The one-dimensional exponential model of H₂

Two electrons on a continuous line repel by w(r) = exp(−r/3), in atomic units. Fixed nuclei of charges 1 and 1 at x = −3 and 3 attract each with v(x) = −exp(−|x + 3|/3) − exp(−|x − 3|/3). E is the lowest singlet, and E′ the lowest triplet. Nuclear repulsion is not included.

Bounds, including those on v and orbital energies, are rounded outwards (lower ones down, upper ones up). Gaps come from the printed numbers.

Cutting the line at ±11 with Neumann conditions can only lower E, and v ≥ −0.079 outside. With one or two electrons out there, their repulsion dropped and the rest bounded as below, the energy is at least −0.846 − 0.079 = −0.925 or −2 × 0.079 = −0.158. So a lower bound for |x| < 11 holds on the whole line, up to −0.925.

At the nuclei, v(3) = −exp(−2) − 1 = −1.135. Inside the cuts, orbitals 1 to 6 have energies of at least −0.846, −0.793, −0.530, −0.356, −0.230, −0.130. Dropping w gives E ≥ −2 × 0.846 = −1.692.

A preliminary trial state gives E ≤ −1.46. Bazley's inequality w ≥ P[P(w + c)⁻¹P]⁻¹P − c holds for any projection P and shift c > 0. If P keeps the orbital products with energy under the cutoff −1.46 + c, all others stay at or above −1.46, and a finite matrix gives the bound. For the orbitals (1,1) alone, ⟨w⟩ ≈ 0.455 would become 1/2.376 − 0.1 ≈ 0.321 at c = 0.1. The cutoff −1.36 keeps (1,1), (1,2), (1,3) and (2,2), where 1/(w + 0.1) ≈ [[2.376, 0, −0.626, −1.127], [0, 1.462, 0, 0], [−0.626, 0, 2.519, 0.971], [−1.127, 0, 0.971, 2.771]]. From unrounded entries and orbital energies, H becomes [[−1.262, 0, 0.056, 0.195], [0, −1.054, 0, 0], [0.056, 0, −1.010, −0.140], [0.195, 0, −0.140, −1.195]], which gives −1.467. The final trial state's main configurations in the first eight orbitals have these uncertified weights.
orbitals | energy | in that matrix's lowest state | in the final trial state (hard-wall orbitals)
(1,1) | −2 × 0.846 = −1.692 | 0.4921 | 0.5034
(2,2) | −2 × 0.793 = −1.586 | 0.4260 | 0.4194
(1,3) | −0.846 − 0.530 = −1.376 | 0.0819 | 0.0711
(2,4) | −0.793 − 0.356 = −1.149 | left out | 0.0055
(3,3) | −2 × 0.530 = −1.060 | left out | 0.0002
(2,6) | −0.793 − 0.130 = −0.923 | left out | 0.0002
all others | – | under 0.0005 | 0.0002

Rayleigh–Ritz with walls at ±11 gives upper bounds, and gaps are relative to w's effect, 0.228.
c | cutoff | Neumann states | lower | upper | gap | time
0.1 | −1.36 | 4 | −1.4668 | −1.4602 | 2.9% | 20 ms
0.5 | −0.96 | 11 | −1.46414 | −1.46375 | 0.17% | 20 ms
1 | −0.46 | 27 | −1.464069 | −1.464051 | 0.0079% | 30 ms
So −1.464069 ≤ E ≤ −1.464051. Removing one electron leaves H₂⁺ in [−0.84529, −0.84528], costing 0.618761 to 0.618789.

The same method encloses the other state.
state | bound without w (inside the cuts) | main orbitals and weight | lower | upper | minus E
lowest triplet | −1.639 | (1,2), 93% | −1.4626521 | −1.4626477 | [0.0013989, 0.0014213]

Moving the two nuclei gives:
distance | nuclear repulsion | that plus E | E′ − E
5 | w(5) = 0.1889 | [−1.33245, −1.33244] | [0.00696, 0.00700]
5.5 | w(5.5) = 0.1599 | [−1.32997, −1.32996] | [0.00319, 0.00322]
6 | w(6) = 0.1353353 | [−1.328734, −1.328715] | [0.0013989, 0.0014213]
6.5 | w(6.5) = 0.1146 | [−1.32813, −1.32812] | [0.00059, 0.00061]
7.5 | w(7.5) = 0.0821 | [−1.32771, −1.32769] | [0.00009, 0.00011]
The total rises at each step outwards.